Bound states of a network with three attractive vertices and three leads

The wires are AB, BE, GH of length 1; AH, BC, BD, CD, DF, EG, EH of length 2. Half-infinite leads start at C, D and G. A continuous ψ has the energy ∫ψ′² + Σαψ(vertex)², with α = −1 at A and G; α = −1/2 at F; α = 0 at B, D and H; α = 1 at E; α = 3 at C. Count the levels λ = −κ² below the continuum, and bound them.

Bounds on λ and κ are rounded outwards (lower ones down, upper ones up), and for the supersolution κ coth κℓ is rounded down and κ/sinh κℓ up. Percentages and factors come from the printed bounds, and are rounded up.

For given vertex values, named after the vertices, the least energy is approached with ψ linear on the wires and nearly constant on the leads:

A²/2 + 3B² + 4C² + 3D²/2 + 3E² + G²/2 + 2H² − 2AB − AH − BC − BD − 2BE − CD − DF − EG − EH − 2GH
= (1/2)(A − 2B − H)² + 4(C − B/8 − D/8)² + (23/16)(D − 9B/23 − 8F/23)² − (4/23)(F + 9B/8)² + (15/16)(B − 16E/15 − 16H/15)² + (29/15)(E − 15G/58 − 47H/58)² + (43/116)(G − 163H/43)² − (265/43)H².

With two negative squares, there are exactly two negative levels.

Cutting every wire at its midpoint lowers all levels, and forcing ψ = 0 at a vertex's neighbours raises the lowest. Either way, each attractive vertex is left at the centre of a star, whose κ solves one equation.

vertex | cut star | pinned star
A | κ[tanh(κ/2) + tanh(κ)] = 1, κ ≤ 0.888 | unbound: Σ1/ℓ = 3/2 ≥ 1
F | κ[tanh(κ)] = 1/2, κ ≤ 0.772 | unbound: Σ1/ℓ = 1/2 ≥ 1/2
G | κ[1 + tanh(κ/2) + tanh(κ)] = 1, κ ≤ 0.562 | unbound: Σ1/ℓ = 3/2 ≥ 1

So λ₁ ≥ −0.789. No pinned star binds, though the network does.

For given vertex values, the least energy plus κ²∫ψ² is a quadratic form. Its matrix Q has the diagonal α + κ×(leads) + Σκ coth κℓ and the off-diagonals −κ/sinh κℓ. At κ = 0.43, (κ coth κℓ, κ/sinh κℓ) is (1.060, 0.970) for ℓ = 1; (0.617, 0.444) for ℓ = 2. Rounded down and applied to (26, 12, 3, 13, 8, 50, 15, 13), Q gives

A: 0.677×26 − 0.970×12 − 0.444×13 = 0.19
B: 3.354×12 − 0.970×(26 + 8) − 0.444×(3 + 13) = 0.164
C: 4.664×3 − 0.444×(12 + 13) = 2.892
D: 2.281×13 − 0.444×(12 + 3 + 50) = 0.793
E: 3.294×8 − 0.970×12 − 0.444×(15 + 13) = 2.28
F: 0.117×50 − 0.444×13 = 0.078
G: 1.107×15 − 0.444×8 − 0.970×13 = 0.443
H: 2.294×13 − 0.444×(26 + 8) − 0.970×15 = 0.176

Such a positive vector with no negative row (a supersolution) makes Q positive semidefinite, so λ₁ ≥ −0.1849. In general Q has one negative pivot for each level below −κ². Take the pivots from A to H.

At κ = 0.416 they are 0.667, 1.92, 4.53, 2.08, 2.74, 0.013, 1.00, 0.0068, and at 0.415 the negative one is H's −0.024, so −0.17306 ≤ λ₁ ≤ −0.17222.
At κ = 0.354 they are 0.622, 1.70, 4.39, 1.89, 2.58, −0.033, 0.899, 0.0032, and at 0.353 the negative ones are F's −0.034 and H's −0.0095, so −0.12532 ≤ λ₂ ≤ −0.12460.

Against those upper bounds, κ² of the deepest cut stars overstates the binding energies by at most a factor of 4.6 and a factor of 4.8, and the supersolution, with κ set just above the numerical ground state's, overstates the first by at most 7.4%.